Three charged spinless bosons on a sphere around a monopole

Three charged spinless bosons move on a continuous sphere of radius R = 1 bohr, pierced evenly by two flux quanta (all Landau levels, no Zeeman term). In units of R and ħ²/mR², and with kinetic momenta π, H = Σ½πᵢ² + ΣV over three pairs, with V = 1/r along the chord r. E is the lowest level with L = 1.

Bounds are rounded outwards (lower ones down, upper ones up); a tiny safety margin can shift even round values. Gaps come from the printed numbers.

Shells l = 1, 2, 3, 4, … have energies 0.5, 2.5, 5.5, 9.5, … This symmetry first occurs in the configuration (1)³, and has 1, 1, 2, 1, 2, 2, 2, … multiplets at kinetic energies 1.5, 3.5, 5.5, 6.5, 8.5, 10.5, 11.5, … So r ≤ 2 gives E ≥ 1.5 + 3 × 0.5 = 3.

In Legendre polynomials 1/r = ΣPₖ and r = 4/3 − (4/5)P₁ − (4/21)P₂ − (4/45)P₃ − … By exchange symmetry and angular momentum J, that state and the first of some other symmetries have these numbers of pairs.
pair | J | ⟨1/r⟩ = ⟨P₀⟩ + ⟨P₁⟩ + … | ⟨r⟩ | L = 1 | L = 3 | L = 0 | L = 4
(1)², symmetric | 0 | 1 − 1/2 + 1/10 = 3/5 | 12/7 | 5/3 | 0 | 0 | 0
(1)², symmetric | 2 | 1 + 1/4 + 1/100 = 63/50 | 198/175 | 4/3 | 3 | 1 | 1
(1)(2), symmetric | 1 | 1 − 1/5 − 1/5 + 3/35 = 24/35 | 32/21 | 0 | 0 | 2 | 0
(1)(2), symmetric | 3 | 1 + 7/15 + 3/35 + 1/245 = 1144/735 | 416/441 | 0 | 0 | 0 | 2
For L = 1, first order is 1.5 + 1 × (1.0000 + 1.6800), so E ≤ 4.181. Bazley's V ≥ Π(ΠV⁻¹Π)⁻¹Π, with Π projecting on this configuration, puts 1/⟨r⟩ for ⟨1/r⟩, giving 1.5 + 1 × (0.9722 + 1.1785) ≈ 3.651, but the untouched levels start at 3.5, so only that much is proved.

Projecting V + c on all products under a kinetic cut leaves the others above cut − 3c. For example 1/(V + 13.5) ≈ 0.0693 − 0.00403P₁ − 0.00350P₂ − 0.00310P₃ − … Against Rayleigh–Ritz there, relative to the Coulomb shift 2.46:
cut | multiplets | c | lower | upper | gap | time
5.5 | 2 | 0.5 | 3.809 | 4.085 | 11% | 6 ms
10.5 | 7 | 2.1 | 3.899 | 3.980 | 3.3% | 10 ms
16.5 | 16 | 4.1 | 3.920 | 3.967 | 1.9% | 30 ms
26.5 | 34 | 7.5 | 3.932 | 3.963 | 1.3% | 0.11 s
44.5 | 74 | 13.5 | 3.940 | 3.960 | 0.81% | 1.3 s
At the last cut c = 0 would give 3.919. Altogether 3.940 ≤ E ≤ 3.960. In the trial state's main configurations, the projected (and trial) state has weight 0.953 (0.948) in (1)³, 0.030 (0.033) in (1)²(2), 0.013 (0.014) in (1)(2)², 0.002 (0.002) in (1)(2)(3) and 0.001 (0.001) in (1)²(3), and its pairs average P₁ ≈ −0.234 (−0.236), P₂ ≈ 0.018 (0.015) and P₃ ≈ −0.007 (−0.008).

The same method encloses those other symmetries' lowest levels.
symmetry | first in | first order | lowest level | against E
L = 3 | (1)³ | 1.5 + 1 × (3.7800) ≈ 5.280 | [4.581, 4.621] | 0.621 to 0.681 above
L = 0 | (1)²(2) | 3.5 + 1 × (1.2600 + 1.3714) ≈ 6.131 | [5.953, 5.974] | 1.993 to 2.034 above
L = 4 | (1)²(2) | 3.5 + 1 × (1.2600 + 3.1129) ≈ 7.873 | [7.062, 7.130] | 3.102 to 3.190 above